Delsarte–Yudin bounds for 36 axes on ℝP⁸ with the Gaussian core exp(−2r²)

N = 36 undirected axes in ℝ⁹ act as classical particles. Two at an angle θ have the distance r = sin θ. The energy E sums exp(−2r²) over all 630 pairs, and E₀ is its minimum.

Bounds are rounded outwards (lower ones down, upper ones up). Gaps come from the printed bounds.

With t = cos²θ, a pair has f(t) = exp(2t − 2). The zonal polynomials of ℝP⁸ are P₁ = (9t − 1)/8, P₂ = (143t² − 66t + 3)/80, P₃ = (221t³ − 195t² + 39t − 1)/64, P₄ = (969t⁴ − 1292t³ + 510t² − 60t + 1)/128, … By the addition theorem, each structure factor S_k = 1 + (1/18) Σ_pairs P_k(t) is a sum of squares. For h = Σ c_k P_k,
E = 648 c₀ − 18 h(1) + Σ_pairs (f − h) + 18 Σ_(k≥1) c_k S_k,
so E₀ ≥ 648 c₀ − 18 h(1) if h ≤ f and c₁, c₂, … ≥ 0.

Where should h touch f? The uniform moments are ⟨t^j⟩ = 1/9, 1/33, … If S₁ to S_m vanished, a particle's 35 partners would have Σ t^j = 36⟨t^j⟩ − 1 = 3, 1/11, … up to j = m. Rule m, the Gauss or Radau quadrature for these sums, puts w partners at each root t of a polynomial. As f's derivatives are nonnegative, its Hermite interpolant there is an h ≤ f. Each has c_k ≥ 0, and proves E₀ ≥ 18 Σ w f. The last column is the rule's own 1 + Σ w P_(m+1)(t), which no real configuration can make negative. All entries are calculated from the unrounded t and w.
m | polynomial | t (w) | f(t) | lower bound | S_(m+1)
1 | 35t − 3 | 3/35 (35) | 0.1606 | 101.205 | 0.30
At m = 2 the rule needs w = −64 at t = 0. Rule 1 has S₃ = 1.6, S₄ = 0.68, S₅ = 1.1, S₆ = 0.98, S₇ = 0.97, and nothing negative up to k = 12, so by duality those degrees add nothing.

The tangent at t = 0.09 is, to 6 decimals,
h = 0.162026 + 0.324052(t − 0.09)
= 0.132861 + 0.324052t
= 0.168867 + 0.288046 P₁.
Here f − h = (t − 0.09)² f⁽²⁾(ξ)/2 ≥ 0, h(1) = 0.456913 and E₀ ≥ 101.20.

The best of 1000 numerical descents has, numerically, the same distances around every particle. Its pairs lie at t = 0 (×72), 0.084 (×288), 0.108 (×180), 0.113 (×72), 0.117 (×18), where f = 0.1353, 0.1602, 0.1681, 0.1695, 0.1710 (at the unrounded t). Its verified energy gives 101.205 ≤ E₀ ≤ 101.421. Random positions average 111.090, so the correlation energy (the amount that the upper bound saves) is 9.669. Relative to the correlation energy, the gap is 2.2% at degree 1.

Of the remaining gap of 0.216, Σ (f − h) supplies 99.1% (all shares are uncertified, and from unrounded values). Here the trial's pairs are assigned to the relaxed optimum's nearest shell in t:
r | partners, relaxed | partners, trial | share of gap
0.956 | 35.0 | 35 | 99.1%
The S_k supply 0.9%. Forbidding P_k at degree 1 adds the last column to the relative gap. A 0 means zero within the solvers' tolerance.
k | c_k | relaxed S_k | trial S_k | share of gap | loss
1 | 0.286 | 0 | 0.00037 | 0.9% | 165%

No slack term can exceed the gap, so a ground state has every r ≥ 0.51 (by interval bounds on the last f − h; the trial's least is 0.940) and S₁ ≤ 0.216/(18c₁) ≤ 0.042.